Effective mass along ∇x from the ground state's density, in a body-centred cubic lattice with space group Ia3̄

In the infinite continuum, H = −∇² + (∇²√ρ)/√ρ has ground state √ρ, where

ρ = 1 − 0.5 C₁
C₁ = sin 4x cos y sin z + cyclic

For small k along ∇x the lowest band is φ|k|². Bound φ = m/m*, which is also a mean-field condensate's superfluid fraction at this density. “+ cyclic” adds the two images, under x → y → z → x, of all the terms before it in its sum.

Bounds and percentage ranges are rounded outwards (lower limits down, upper ones up). Percentages come from the printed numbers.

For periodic u, the state √ρ exp(iκ(x + u)) has energy κ²J, where J = ⟨ρ|∇(x + u)|²⟩ is a mean over the cell. The best u is exact to order κ², so φ = min J. Subdividing the cell proves 0.3 ≤ ρ ≤ 1.7, so φ ≥ 0.3. By Cauchy–Schwarz, any conserved current also gives a lower bound. A uniform one gives φ ≥ 1/⟨1/ρ⟩ ≥ 0.88, and straight streamlines (Leggett) the mean of each line's harmonic mean, φ ≥ 0.88. At fixed x, ρ averages to 1, so no u(x) improves on φ ≤ 1.

Any u has a residual r = ∇·ρ∇(x + u), and correcting it would lower J by exactly ⟨r (−∇·ρ∇)⁻¹ r⟩. Replacing ρ there by its extremes puts the minimum between J − R/0.3 and J − R/1.7, where R = ⟨r (−∇²)⁻¹ r⟩. These 30 waves are needed, with −∇²f = tf:

wave | t | mean square
f₁ = cos 4x cos y sin z | 18 | 1/8
f₂ = cos x sin 4y cos z | 18 | 1/8
f₃ = sin x sin y sin 4z | 18 | 1/8
f₄ = sin 2x | 4 | 1/2
f₅ = sin 2x cos 2y | 8 | 1/4
f₆ = sin 2x cos 2z | 8 | 1/4
f₇ = cos 3y sin 3z | 18 | 1/4
f₈ = sin 3x sin 3y sin 2z | 22 | 1/8
f₉ = cos 3x sin 2y cos 3z | 22 | 1/8
f₁₀ = cos 2x cos 3y sin 3z | 22 | 1/8
f₁₁ = cos 5y sin 3z | 34 | 1/4
f₁₂ = cos 3y sin 5z | 34 | 1/4
f₁₃ = sin 5x sin 3y sin 2z | 38 | 1/8
f₁₄ = cos 5x sin 2y cos 3z | 38 | 1/8
f₁₅ = sin 3x sin 5y sin 2z | 38 | 1/8
f₁₆ = cos 3x sin 2y cos 5z | 38 | 1/8
f₁₇ = cos 2x cos 5y sin 3z | 38 | 1/8
f₁₈ = cos 2x cos 3y sin 5z | 38 | 1/8
f₁₉ = cos 5y sin 5z | 50 | 1/4
f₂₀ = sin 5x sin 5y sin 2z | 54 | 1/8
f₂₁ = cos 5x sin 2y cos 5z | 54 | 1/8
f₂₂ = cos 2x cos 5y sin 5z | 54 | 1/8
f₂₃ = sin 8x | 64 | 1/2
f₂₄ = sin 8x cos 2y | 68 | 1/4
f₂₅ = sin 8x cos 2z | 68 | 1/4
f₂₆ = sin 2x cos 8y | 68 | 1/4
f₂₇ = sin 2x cos 8z | 68 | 1/4
f₂₈ = sin 8x cos 2y cos 2z | 72 | 1/8
f₂₉ = sin 2x cos 8y cos 2z | 72 | 1/8
f₃₀ = sin 2x cos 2y cos 8z | 72 | 1/8

∇x·∇C₁ = 4 f₁ + f₂ − f₃. So u = 0 has r = −2 f₁ − 0.5 f₂ + 0.5 f₃ and R = 2²×(1/8)/18 + 0.5²×(1/8)/18 + 0.5²×(1/8)/18 ≈ 0.03125, giving 0.895 ≤ φ ≤ 0.982. Next vary u in f₁, f₂ and f₃.

−∇·(C₁∇f₁) = −(11/8) f₈ + (11/8) f₉ + (19/8) f₁₃ + (19/8) f₁₄ − (19/8) f₁₅ − (19/8) f₁₆ + (27/8) f₂₀ − (27/8) f₂₁ + 4 f₂₃ + (17/4) f₂₄ − (17/4) f₂₅ − (9/2) f₂₈
−∇·(C₁∇f₂) = (1/4) f₄ + (1/2) f₆ + (9/8) f₇ + (11/8) f₈ + (11/8) f₁₀ − (17/8) f₁₁ + (17/8) f₁₂ + (19/8) f₁₃ + (19/8) f₁₅ − (19/8) f₁₇ + (19/8) f₁₈ − (25/8) f₁₉ + (27/8) f₂₀ − (27/8) f₂₂ − (17/4) f₂₆ − (9/2) f₂₉
−∇·(C₁∇f₃) = (1/4) f₄ − (1/2) f₅ + (9/8) f₇ + (11/8) f₉ − (11/8) f₁₀ − (17/8) f₁₁ + (17/8) f₁₂ − (19/8) f₁₄ − (19/8) f₁₆ + (19/8) f₁₇ − (19/8) f₁₈ − (25/8) f₁₉ + (27/8) f₂₁ + (27/8) f₂₂ − (17/4) f₂₇ + (9/2) f₃₀

With coefficients c₁, c₂ and c₃, J = 1 + 0.5 c₁ + 0.125 c₂ − 0.125 c₃ + 2.25 c₁² + 2.25 c₂² + 2.25 c₃². Near its minimum, u = −0.11 f₁ − 0.03 f₂ + 0.03 f₃ has J ≈ 0.96878 and
r = −0.02 f₁ + 0.04 f₂ − 0.04 f₃ − 0.0075 f₅ − 0.0075 f₆ + 0.055 f₈ − 0.055 f₉ − 0.04125 f₁₀ − 0.16625 f₁₃ − 0.16625 f₁₄ + 0.095 f₁₅ + 0.095 f₁₆ + 0.07125 f₁₇ − 0.07125 f₁₈ − 0.23625 f₂₀ + 0.23625 f₂₁ + 0.10125 f₂₂ − 0.22 f₂₃ − 0.23375 f₂₄ + 0.23375 f₂₅ + 0.06375 f₂₆ − 0.06375 f₂₇ + 0.2475 f₂₈ + 0.0675 f₂₉ + 0.0675 f₃₀.
Then R ≈ 0.00156 (its largest parts being 24% from f₂₃, 13% from f₂₄ and 13% from f₂₅), so 0.9635 ≤ φ ≤ 0.9679. The best u has the symmetry of ∇x·∇ρ, and all such waves up to a cutoff give:

symmetrized waves in u | J ≤ | φ ≥ | φ ≤ | width/(1 − φ) | time
21 with t ≤ 18 | 0.9688 | 0.9636 | 0.9679 | 13% | 1 ms
47 with t ≤ 32 | 0.9688 | 0.9637 | 0.9679 | 13% | 2 ms
110 with t ≤ 54 | 0.9682 | 0.9647 | 0.9676 | 8.8% | 3 ms
243 with t ≤ 94 | 0.96709 | 0.96677 | 0.96704 | 0.82% | 14 ms
332 with t ≤ 116 | 0.96705 | 0.96683 | 0.96702 | 0.58% | 11 ms

So 1.03410 ≤ m*/m ≤ 1.03431. The table's percentages take 1 − φ as 0.03298. Second order in ρ − 1 gives 1 − 0.03125, which is provably too high, by 5.2% to 5.8% of 1 − φ.

Changing the modulation gives:

ρ | second order | certified φ
1 − 0.25 C₁ | 0.9922 | [0.9920, 0.9921]